Ising model on the Shastry–Sutherland lattice, with J₁, J₂, J₄ and Y

The infinite Shastry–Sutherland lattice has sites (1,−2), (−2,−1), (2,1), (−1,2), repeated with periods (6,0) and (0,6), with metric R² = x² + y². Each site has a spin σ = ±1, and H = Σ J σᵢσⱼ + Σ Y σᵢσⱼσₖσₗ, counting each pair once, with couplings labelled by symmetry class. Y acts on every image of the 4-site cluster (1,−2), (4,−1), (2,1), (−1,2) (2 per site).

class | R² | example | pairs per site
1 | 8 | (4,−1) to (2,1) | 1/2
2 | 10 | (2,1) to (−1,2) | 2
4 | 32 | (1,−2) to (5,2) | 1/2

Bound the ground-state energy per site, E₀, for (J₁, J₂, J₄, Y) = (−10, 1, 2, 1), (−3, −2, 1, 1), (−4, −3, 1, 2), (6, −3, −4, 2) and (10, 2, −3, 1).

With spatial averages C = ⟨σᵢσⱼ⟩ and U = ⟨σᵢσⱼσₖσₗ⟩, the energy per site is E = (1/2)J₁C₁ + 2J₂C₂ + (1/2)J₄C₄ + 2YU. An inequality that holds in every state of a small cluster can be averaged over all the cluster's symmetry images. That makes it a linear constraint on these moments in any configuration, periodic or not. Below, a, b, c, … are the values on a cluster's sites, in order, and brackets give the classes of their pairs. Each step adds a constraint that the last optimum violates, and minimizes E again. The steps were picked from a wider search, with the final certificate known.

For (−10, 1, 2, 1), E = −5C₁ + 2C₂ + C₄ + 2U. Term by term, E ≥ −10 at the moments (C₁, C₂, C₄, U) = (1, −1, −1, −1).
On the triangle a (1,−2), b (2,1), c (5,2) [ab, bc in class 2; ac in 4], ⟨(a+b+c)²⟩ = 3 + 4C₂ + 2C₄ ≥ 1, as the sum is odd, so L₁ = 1 + 2C₂ + C₄ ≥ 0. It was −2 at the last optimum; now linear programming gives E ≥ −8 at (1, −1, 1, −1).
On the 4-site cluster a (1,−2), b (4,−1), c (2,1), d (−1,2), add these lines, whose means follow the arrows:
  ab + cd → 2C₂
  abcd → U
Over 2⁴ states the least sum is −1, so L₂ = 1 + 2C₂ + U ≥ 0. It was −2, but (1, 0, −1, −1) still reaches −8.
On a (1,−2), b (4,−1), c (2,1), d (−1,2), e (5,2), f (1,4), add:
  −df → −C₁
  ae → C₄
  abcd + bcef → 2U
Over 2⁶ states the least sum is −2, so L₃ = 2 − C₁ + C₄ + 2U ≥ 0. It was −2; now E ≥ −20/3 at (1, −1/3, −1/3, −1/3).
On a (1,−2), b (−2,−1), c (2,1), d (−1,2), e (5,2), f (1,4), g (−2,5), add:
  −6df → −6C₁
  2(ab + ac + bd + ce + cf) → 10C₂
  3ae → 3C₄
  2(ad + ef) − 4bc → 0, in a further class 3, with R² = 20
  2be − (ag + eg) → 0, in a further class 7, with R² = 58
  6bcdf → 6U
Over 2⁷ states the least sum is −11, so L₄ = 11 − 6C₁ + 10C₂ + 3C₄ + 6U ≥ 0. It was −4/3; now E ≥ −32/5 at (1, −1/5, −3/5, −1/5).
The certificate is E + 32/5 = (2/5)L₃ + (1/5)L₄ + (17/5)(1 − C₁), in which no term is negative. From above, a search of periodic cells suggests σ = −1 only where 4x + 3y ≡ 1, 2, 8, 11, 13, 16, 22, 23, 25, 29 mod 30 (20-site cell). Per cell 0 of 10, 24 of 40 and 8 of 10 pairs are antiparallel, which matches the optimum, so E₀ = −32/5.
Relative to the ordering energy (a uniformly random configuration’s energy minus this one’s), 32/5, the gap went 56%, 25%, 25%, 4.2%, 0, and dropping one constraint reopens it to 13% (L₃) or 4.2% (L₄). For general couplings the multipliers are (J₄ − 2Y)/2 on L₁, (3J₄ + 4Y − 6J₂)/10 on L₃, (2J₂ − J₄ + 2Y)/10 on L₄ and (3J₄ − 5J₁ − 6J₂ − 16Y)/10 on (1 − C₁). Varying Y alone, the proof holds for 0 ≤ Y ≤ 1. Below 0 the structure is beaten by σ = −1 only where x ≡ 1 mod 2 (4-site cell), with moments (1, −1, 1, 1).

For (−3, −2, 1, 1), E = −(3/2)C₁ − 4C₂ + (1/2)C₄ + 2U. With L₁ to L₄, E ≥ −7 at (1, 1, 1, −1).
On the sites of L₂, add:
  −(ab + cd) → −2C₂
  abcd → U
Over 2⁴ states the least sum is −1, so L₅ = 1 − 2C₂ + U ≥ 0. It was −2; now E ≥ −4 at (1, 1, −1, 1).
On the sites of L₁, (a−b+c)² ≥ 1 gives L₆ = 1 − 2C₂ + C₄ ≥ 0. It was −2; now E ≥ −11/3 at (1, 1/3, −1/3, −1/3).
On the sites of L₄, add:
  −6df → −6C₁
  −2(ab + ac + bd + ce + cf) → −10C₂
  3ae → 3C₄
  2(ad + ef) − 4bc → 0, in class 3
  ag + eg − 2be → 0, in class 7
  6bcdf → 6U
Over 2⁷ states the least sum is −11, so L₇ = 11 − 6C₁ − 10C₂ + 3C₄ + 6U ≥ 0. It was −4/3; now E ≥ −7/2 at (1, 1/2, 0, 0).
The certificate is E + 7/2 = (5/4)L₅ + (1/8)L₆ + (1/8)L₇ + (3/4)(1 − C₁). Take σ = −1 only where x − y ≡ 1, 3, 5, 7, 9, 11 mod 24 (16-site cell). Per cell 0 of 8, 8 of 32 and 4 of 8 pairs are antiparallel, which matches the optimum, so E₀ = −7/2.
Relative to the ordering energy, 7/2, the gap went 100%, 14%, 4.8%, 0, and dropping one constraint reopens it to 43% (L₅), 4.8% (L₆) or 4.8% (L₇). The simpler choice of σ = +1 everywhere has moments (1, 1, 1, 1), so the certificate's nonzero term is L₇ = 4, and it lies (1/8)·4 = 1/2 above the lower bound.

For (−4, −3, 1, 2), E = −2C₁ − 6C₂ + (1/2)C₄ + 4U. With L₁ to L₇, E ≥ −11/2 at (1, 1/5, 1/5, −3/5).
The certificate is E + 11/2 = (1/2)L₃ + 3L₅ + (3/2)(1 − C₁). Take σ = −1 only where x + y ≡ 1 mod 4 (8-site cell). Per cell 0 of 4, 8 of 16 and 0 of 4 pairs are antiparallel, and the moments are (1, 0, 1, −1), so E₀ = −11/2.
Relative to the ordering energy, 11/2, dropping one constraint reopens the gap to 6.1% (L₃) or 61% (L₅). The simpler choice of σ = +1 everywhere has moments (1, 1, 1, 1), so the certificate's nonzero term is L₃ = 4, and it lies (1/2)·4 = 2 above the lower bound.

For (6, −3, −4, 2), E = 3C₁ − 6C₂ − 2C₄ + 4U. With L₁ to L₇, E ≥ −9 at (−1, 0, 1, −1).
On the sites of L₃, add:
  df → C₁
  −ae → −C₄
  abcd + bcef → 2U
Over 2⁶ states the least sum is −2, so L₈ = 2 + C₁ − C₄ + 2U ≥ 0. It was −2; now E ≥ −8 at (−1, 1/2, 1, 0).
On (2,1), (−1,2), (1,4) [bc in 1; ab, ac in 2], (b+c−a)² ≥ 1 gives L₉ = 1 + C₁ − 2C₂ ≥ 0. It was −1; now E ≥ −19/3 at (−1/3, 1/3, 1, −1/3).
The certificate is E + 19/3 = (4/3)L₅ + (4/3)L₈ + (5/3)L₉ + (2/3)(1 − C₄). Take σ = −1 only where y ≡ 1, 2, 4, 5, 8, 16 mod 18 (12-site cell). Per cell 4 of 6, 8 of 24 and 0 of 6 pairs are antiparallel, which matches the optimum, so E₀ = −19/3.
Relative to the ordering energy, 19/3, the gap went 42%, 26%, 0, and dropping one constraint reopens it to 24% (L₅), 42% (L₈) or 26% (L₉). As C₂ = 1/3 − (1/3)L₅ + (1/6)L₈ − (1/6)L₉ − (1/6)(1 − C₄), any configuration within ε of E₀ has 1/3 − (1/4)ε ≤ C₂ ≤ 1/3 + (1/8)ε.

For (10, 2, −3, 1), E = 5C₁ + 4C₂ − (3/2)C₄ + 2U. With L₁ to L₉, E ≥ −17/2 at (−1, −1, 1, 1).
On the sites of L₉, (a+b+c)² ≥ 1 gives L₁₀ = 1 + C₁ + 2C₂ ≥ 0. It was −2; now E ≥ −13/2 at (−1, 0, 1, 0).
The certificate is E + 13/2 = L₈ + 2L₁₀ + 2(1 + C₁) + (1/2)(1 − C₄). Take σ = −1 only where y ≡ 0, 3 mod 4 (8-site cell). Per cell 4 of 4, 8 of 16 and 0 of 4 pairs are antiparallel, which matches the optimum, so E₀ = −13/2.
Relative to the ordering energy, 13/2, the gap went 31%, 0, and dropping one constraint reopens it to 31% (L₈) or 31% (L₁₀). For general couplings the multipliers are Y on L₈, J₂ on L₁₀, (J₁ − 2J₂ − 2Y)/2 on (1 + C₁) and (−J₄ − 2Y)/2 on (1 − C₄). Varying J₄ alone, the proof holds for J₄ ≤ −2. Above −2 the structure is beaten by σ = −1 only where 3x + y ≡ 1, 11 mod 12 (8-site cell), with moments (−1, 0, −1, −1).

The searches whose results were kept took 0.8 s.